23 particles with the Coulomb repulsion 1/r in a periodic 3D cell

23 identical classical particles lie in a periodic cell of volume 23, which is a 1 : 1 : √2 box. They and their images interact by v(r) = 1/r, in a uniform neutralizing background. Enclose e₀, the least value of the energy per particle e.

Bounds, including those on the frustration, are rounded outwards (lower ones down, upper ones up). Gaps come from the printed bounds.

The edges are 2.534, 2.534, 3.583, and the wave exp(2πik·x) with indices (n₁ n₂ n₃) has k² = q/12.838, where q = 2n₁² + 2n₂² + n₃². Take Ewald's split v = s + w with s = erfc(√π r)/r, and let a hat denote the Fourier transform. Then e = b + ½ Σ s(r) + ½ Σ m ŵ(k). The first sum is over a particle's partners and images, averaged over particles, and the second over k ≠ 0, with m = |Σ exp(2πik·x)|²/529. The constant is b = [−ŝ(0) − w(0)]/2 = −1.5. Both sums are nonnegative, and a particle's own images give 1.69×10⁻¹⁰, so e₀ ≥ −1.5000.

A Bravais lattice fits if its reciprocal basis has integer indices with determinant ±23. The best found are:
basis | q | first three r (partners) | ½ Σ s | ½ Σ m ŵ | e, at most
(1 −1 −3) (1 2 −2) (2 −1 2) | 13, 14, 14 | 1.004 (2), 1.045 (2), 1.051 (2) | 0.032562 | 0.036449 | −1.43098
(1 0 3) (2 −1 −2) (2 2 −1) | 11, 14, 17 | 0.954 (2), 1.062 (2), 1.102 (2) | 0.03632 | 0.04260 | −1.4210
(1 2 1) (2 −1 −2) (0 2 −3) | 11, 14, 17 | 0.954 (2), 0.991 (2), 1.192 (2) | 0.037723 | 0.043182 | −1.4190
(1 0 3) (1 2 −2) (2 −1 −3) | 11, 14, 19 | 0.915 (2), 1.057 (2), 1.181 (4) | 0.03891 | 0.04333 | −1.4177
The best of 304 numerical descents is lower by 0.00688. A particle's nearest partners average 0.17 at 1.02, 8.09 at 1.03–1.14, 0.87 at 1.16, 0.7 at 1.18–1.19, 0.7 at 1.21–1.22 and 0.35 at 1.24, and its verified energy gives e₀ ≤ −1.43786.

Following Delsarte and Yudin, move a function g(x) = Σ g_k cos(2πk·x)/23 from the first sum to the second. Both stay nonnegative if g lies below s summed over images and g_k ≥ −ŵ(k), and the bound rises by [g₀ − g(0)]/2. Linear programs find g, and Taylor bounds on boxes prove the inequality. Gaps are relative to the 0.0621 between b and the upper bound. Unused waves have g_k = 0, so their ½ Σ m ŵ is dropped, which is listed for the best trial on the same scale. The relaxed (dual) optimum can give an unused wave an impossible m ≤ −0.002, and the first with k² < 5.5 is named.
q up to | waves | lower bound | gap | dropped | violated | seconds
4 | 20 | −1.4966 | 95% | 53% | m(1 1 1) = −0.50 | 0.2
9 | 58 | −1.4781 | 65% | 51% | m(2 1 0) = −0.29 | 0.3
14 | 122 | −1.4697 | 51% | 35% | m(2 2 1) = −0.034 | 0.3
30 | 358 | −1.44465 | 11% | 0.14% | m(2 2 4) = −0.022 | 0.7
46 | 672 | −1.44387 | 9.7% | under 0.1% | m(0 0 7) = −0.082 | 2.5
62 | 1054 | −1.44383 | 9.6% | under 0.1% | m(0 0 8) = −0.070 | 3.6
So −1.44383 ≤ e₀ ≤ −1.43786.

Some waves of the best certificate, with m averaged over those related by symmetry (uncertified; 0 means zero within the solvers' tolerance):
indices | number | q | k | ŵ | ŵ + g_k | m, relaxed | m, trial
(0 0 1) | 2 | 1 | 0.279 | 3.20 | 3.20 | 0 | 4×10⁻¹⁰
(1 0 0) | 4 | 2 | 0.395 | 1.25 | 1.25 | 0 | 1×10⁻⁶
(1 0 1) | 8 | 3 | 0.483 | 0.654 | 0.636 | 0 | 1×10⁻⁵
(0 0 3) | 2 | 9 | 0.837 | 0.0502 | 0.0337 | 0 | 2×10⁻⁷
(2 0 1) | 8 | 9 | 0.837 | 0.0502 | 0.0265 | 0 | 0.00044
(2 1 0) | 8 | 10 | 0.883 | 0.0354 | 0.0131 | 0 | 0.0025
(1 0 3) | 8 | 11 | 0.926 | 0.0252 | 0.00748 | 0 | 0.0017
(2 1 1) | 16 | 11 | 0.926 | 0.0252 | 0.0051 | 0 | 0.031
(2 0 2) | 8 | 12 | 0.967 | 0.0181 | 0.0018 | 0 | 0.023
(1 1 3) | 8 | 13 | 1.006 | 0.0131 | 0.00027 | 0 | 0.022
(2 1 2) | 16 | 14 | 1.044 | 0.00949 | 0 | 0.14 | 0.0075
(0 0 4) | 2 | 16 | 1.116 | 0.00509 | 0 | 0.26 | 0.0002
(2 2 0) | 4 | 16 | 1.116 | 0.00509 | 0 | 0.52 | 0.74
(2 0 3) | 8 | 17 | 1.151 | 0.00375 | 0 | 0.51 | 0.73
(2 2 1) | 8 | 17 | 1.151 | 0.00375 | 0 | 0.052 | 0.024
(1 0 4) | 8 | 18 | 1.184 | 0.00277 | 0 | 0.083 | 0.11
(3 0 0) | 4 | 18 | 1.184 | 0.00277 | 0 | 0.057 | 0.0047
(2 1 3) | 16 | 19 | 1.217 | 0.00206 | 0 | 0.018 | 0.0011
(3 0 1) | 8 | 19 | 1.217 | 0.00206 | 0 | 0.14 | 0.13
(1 1 4) | 8 | 20 | 1.248 | 0.00153 | 0 | 0.013 | 0.0016
Over all waves, and from unrounded values, the trial's ½ Σ (ŵ + g_k) m is 68% of the gap, with 21% from (2 1 1), and its pairs' s − g is the rest.

The infinite bcc crystal has e = −1.44423. This cell provably frustrates it, by between 0.00040 and 0.0064 per particle.